Rydberg blockade on a triangulated polyhedron with 18 vertices, at detuning Δ = 3

Among 18 atoms, the blockaded pairs are the path 1–2–…–18, 1–3, 1–7, 2–5, 2–7, 2–10, 2–11, 3–5, 3–6, 3–7, 4–6, 5–9, 5–10, 6–8, 6–9, 7–11, 8–11, 8–12, 8–17, 9–15, 9–17, 10–14, 10–15, 11–14, 12–14, 12–17, 12–18, 13–18, 14–18, 15–17, 15–18, 16–18. No such pair may be doubly excited. In units of half the Rabi frequency, H = −Σ σˣᵢ − Δk on the allowed configurations, where k counts excited atoms and Δ = 3. Bound the lowest energy E₀.

Bounds, including those on Hψ/ψ, ⟨k⟩ and the cliques' levels, are rounded outwards (lower ones down, upper ones up). Widths come from the printed bounds.

Keeping the blockade only inside the cliques {1,2,7}, {3,4,5,6}, {8,9}, {10,11}, {12,13,14}, {15,16,17,18} enlarges the space, which can only lower the energy. Each clique is then a superatom whose drive grows as √size, with lowest level −(3 + √(9 + 4×4))/2 = −4, −(3 + √(9 + 4×3))/2 > −3.792 and −(3 + √(9 + 4×2))/2 > −3.562, so E₀ ≥ −2×4 − 2×3.792 − 2×3.562 = −22.708.

Off-diagonal elements are ≤ 0, so E₀ ≥ min Hψ/ψ for any ψ > 0 (Barta). The N(k) configurations with k excitations leave at most F(k) atoms free to be excited. Take ψ = 1.26ᵏ. Then Hψ/ψ (last column) is lowest for an excited set that leaves the most free:
k | N | such a set | its free atoms | F | −k/1.26 − 3k − 1.26F ≥
0 | 1 | {} | {1…18} | 18 | −22.68
1 | 18 | {1} | {4,5,6,8…18} | 14 | −21.44
2 | 105 | {1,4} | {8…18} | 11 | −21.45
3 | 234 | {1,4,13} | {8,9,10,11,15,16,17} | 7 | −20.21
4 | 191 | {1,4,9,16} | {11,12,13,14} | 4 | −20.22
5 | 48 | {1,4,8,10,13} | {16} | 1 | −20.23
6 | 2 | {1,4,8,10,13,16} | {} | 0 | −22.77
So this ψ gives E₀ ≥ −22.77. From above, ψ = 9.9ᵏ weights the rows by N×98.01ᵏ, mostly k = 5 (19.5%) and k = 6 (79.7%). The unrounded weights give ⟨k⟩ ≥ 5.788, so E₀ ≤ −(3 + 2/9.9)⟨k⟩ ≤ −18.53.

Now let ψ be any function of k. Barta gives E₀ ≥ −20.73 if every ratio r(k) = ψ(k+1)/ψ(k) has F(k)r(k) ≤ 20.73 − 3k − k/r(k−1). Rounding each down:
  r(0) = 20.73/18 → 1.151
  r(1) = (20.73 − 3 − 1/1.151)/14 → 1.204
  r(2) = (20.73 − 6 − 2/1.204)/11 → 1.188
  r(3) = (20.73 − 9 − 3/1.188)/7 → 1.314
  r(4) = (20.73 − 12 − 4/1.314)/4 → 1.421
  r(5) = (20.73 − 15 − 5/1.421)/1 → 2.211
and finally 20.73 − 18 − 6/2.211 ≈ 0.016 ≥ 0. This is a tridiagonal eigenproblem with squared off-diagonals (k+1)F(k) = 18, 28, 33, 28, 20, 6. Rayleigh's upper bound replaces F(k) by its mean (k+1)N(k+1)/N(k), giving 18, 2²×105/18 ≈ 23.3, 3²×234/105 ≈ 20.1, 4²×191/234 ≈ 13.1, 5²×48/191 ≈ 6.28, 6²×2/48 ≈ 1.50.

Or each excited atom brings its own factor:
atoms | neighbours | factor | true occupation ≈
1, 4, 13, 16 | 1: {2,3,7} | 2.43 | 0.91
2, 5, 6, 7, 12, 14, 15, 17 | 2: {1,3,5,7,10,11} | 0.45 | 0.001
3, 18 | 3: {1,2,4,5,6,7} | 0.26 | 0.001
8, 10 | 8: {6,7,9,11,12,17} | 1.73 | 0.44
9, 11 | 9: {5,6,8,10,15,17} | 1.73 | 0.45
Of the 599 configurations, none is worse than the first of these three:
  {2,6,12,15} excited, none free: −12 − 4/0.45 ≥ −20.889
  {3,9,11,18} excited, none free: −12 − 2/0.26 − 2/1.73 ≥ −20.849
  {3,8,10,18} excited, none free: −12 − 2/0.26 − 2/1.73 ≥ −20.849
So E₀ ≥ −20.889, against −22.77 with one factor.

Barta's and Rayleigh's bounds, each optimized separately, with parameters counted after symmetry and widths relative to the 1.8935 that driving provably gains below −18:
  ψ(k), from the two tridiagonal eigenvalues (6 parameters): [−20.7240, −18.6335], 110%
  a factor per excited atom (5 parameters): [−20.8017, −19.8681], 49%
  × a function of k (10 parameters): [−20.3428, −19.8720], 25%
  × a factor per free atom (14 parameters, 0.1 s): [−19.9341, −19.8930], 2.2%
  × second-neighbour pair factors (27 parameters, 0.1 s): [−19.9012, −19.8935], 0.41%
  eigenvector (all 599 configurations): [−19.8936, −19.8935]

Eigenvectors also give E₀ ≥ −18.5508 at Δ = 2.75 and −21.2588 at 3.25. By concavity in Δ, the ground state's ⟨k⟩ lies between 4(19.8935 − 18.5508) = 5.3708 and 4(21.2588 − 19.8935) = 5.4612. So a measurement finds one of the 2 maximum independent sets with probability ≥ ⟨k⟩ − 5 ≥ 0.3708 (numerically 0.55).